Casimir bounds for Cr₁₂ as a 12-site fragment of the honeycomb lattice

All 12 sites are Cr³⁺ (s = 3/2). H = Σ J Sᵢ·Sⱼ over 11 bonds (model values, cm⁻¹):
J = 10 on 1–2, 2–3, 3–4, 8–9, 8–11, 11–12
J = 8 on 6–7
J = 4 on 4–6, 5–7, 6–9, 7–10
Bound E₀, the lowest of its 1.7×10⁷ energies, by splitting H into solvable pieces.

Bounds are rounded outwards (lower ones down, upper ones up). Gaps, the slack and its shares come from the printed numbers.

If H is a sum of pieces, E₀ is at least the sum of their lowest eigenvalues. S(A) sums the spins on the sites A, so S(A)² = Σ s(s+1) + 2Σ Sᵢ·Sⱼ. Two such spins of sizes a and b, coupled to c (written a ⊗ b → c), have S(A)·S(B) = [c(c+1) − a(a+1) − b(b+1)]/2. Images are under the 4 symmetries generated by (1 12)(2 11)(3 8)(4 9) and (5 10).

Minimizing each bond, E₀ ≥ −6×10×(3/2)×(3/2 + 1) − 4×4×(3/2)×(3/2 + 1) − 8×(3/2)×(3/2 + 1) = −315. That would need S₆·S(4,7,9) = −3×3.75 = −11.25, below its minimum −8.25.

A star is a site with some of its neighbours. A linear program shares the couplings among stars:
  10 S₂·S(1,3) ≥ −10×(3/2)×(3 + 1) = −60; likewise S₁₁·S(8,12)
  4 S₄·S(3,6) ≥ −4×(3/2)×(3 + 1) = −24; likewise S₉·S(6,8)
  4 S₇·S(5,6) ≥ −4×(3/2)×(3 + 1) = −24; likewise S₇·S(6,10)
  6 S₃·S₄ ≥ −6×(3/2)×(3/2 + 1) = −22.5; likewise S₈·S₉
Pairs in several pieces get their full J: 6 + 4 = 10 on 3–4; 2×4 = 8 on 6–7 (and pairs equivalent by symmetry). So E₀ ≥ −2×60 − 2×24 − 2×24 − 2×22.5 = −261.

Any state's mean energy bounds E₀ from above. A collinear state with 2, 4, 7, 9, 11 down satisfies every bond and gives −6×22.5 − 18 − 4×9 = −189. In a coupled state Sᵢ acts as gᵢS(A) (projection theorem), with g = 1 at first. Joining A to B adds the energy K times the product S(A)·S(B), where K = Σ J gᵢgⱼ over the bonds between them:
  Align S(1,3) to 3: g = 1/2.
  Align S(5,6,10) to 9/2: g = 1/3.
  Align S(8,12) to 3: g = 1/2.
  S(8,12) with S₁₁, 3 ⊗ 3/2 → 3/2: product (3.75 − 12 − 3.75)/2 = −6, K = 2×10×(1/2) = 10, energy −60; g scales by (12 − 6)/3.75 = 8/5 and −3/5.
  S(5,6,10) with S₇, 9/2 ⊗ 3/2 → 3: product (12 − 24.75 − 3.75)/2 = −8.25, K = 2×4×(1/3) + 8×(1/3) = 16/3, energy −44; g scales by (24.75 − 8.25)/12 = 11/8 and −3/8.
  S(5,6,7,10) with S(8,11,12), 3 ⊗ 3/2 → 9/2: product (24.75 − 12 − 3.75)/2 = 4.5, K = 0, energy 0; g scales by (12 + 4.5)/24.75 = 2/3 and 1/3.
  S(5,6,7,8,10,11,12) with S₉, 9/2 ⊗ 3/2 → 3: product (12 − 24.75 − 3.75)/2 = −8.25, K = 4×(11/36) + 10×(4/15) = 35/9, energy −385/12; g scales by (24.75 − 8.25)/12 = 11/8 and −3/8.
  S(1,3) with S₂, 3 ⊗ 3/2 → 3/2: product (3.75 − 12 − 3.75)/2 = −6, K = 2×10×(1/2) = 10, energy −60; g scales by (12 − 6)/3.75 = 8/5 and −3/5.
  S(1,2,3) with S(5…12), 3/2 ⊗ 3 → 9/2: product (24.75 − 3.75 − 12)/2 = 4.5, K = 0, energy 0; g scales by (3.75 + 4.5)/24.75 = 1/3 and 2/3.
  S(1,2,3,5…12) with S₄, 9/2 ⊗ 3/2 → 3: product (12 − 24.75 − 3.75)/2 = −8.25, K = 10×(4/15) + 4×(121/432) = 409/108, energy −4499/144.
So E₀ ≤ −2×60 − 44 − 385/12 − 4499/144 < −227.32, with S = 3.

method | certified E₀ | relative gap to −240.32
11 bonds | ≥ −315.00 | 31%
+ 14 stars | ≥ −261.00 | 8.6%
+ mixtures of S(A)², S(B)², S(A)·S(B) on pairs, ≤ 6 connected sites, stars or bicliques (<0.1 s) | ≥ −261.00 | 8.6%
SDP, ⟨O†O⟩ ≥ 0 for O linear in the spins (32 moments, <0.1 s) | ≥ −315.01 | 31%
SDP, O quadratic (891 moments, 0.7 s) | ≥ −241.66 | 0.56%
collinear | ≤ −189.00 | 21%
coupled | ≤ −227.32 | 5.4%
matrix-product state (80 multiplets kept, S = 3, 1 s) | ≤ −240.32 | 0

Uncertified ⟨Sᵢ·Sⱼ⟩, averaged over images, in the matrix-product state (coupled state in brackets): −3.22 (−3.00) on 1–2, −2.63 (−3.00) on 2–3, −3.11 (−2.20) on 3–4, −2.19 (−2.42) on 4–6, −2.62 (−2.75) on 5–7, −2.83 (−2.75) on 6–7. The last split's slack, −240.32 + 261 = 20.68, divides among its pieces by how far their means in that state (from unrounded correlations) exceed their minima:
piece | mean | minimum | share with images
6 S₃·S₄ | −18.65 | −22.5 | 37%
4 S₄·S(3,6) | −21.2 | −24 | 27%
4 S₇·S(5,6) | −21.8 | −24 | 21%
10 S₂·S(1,3) | −58.5 | −60 | 15%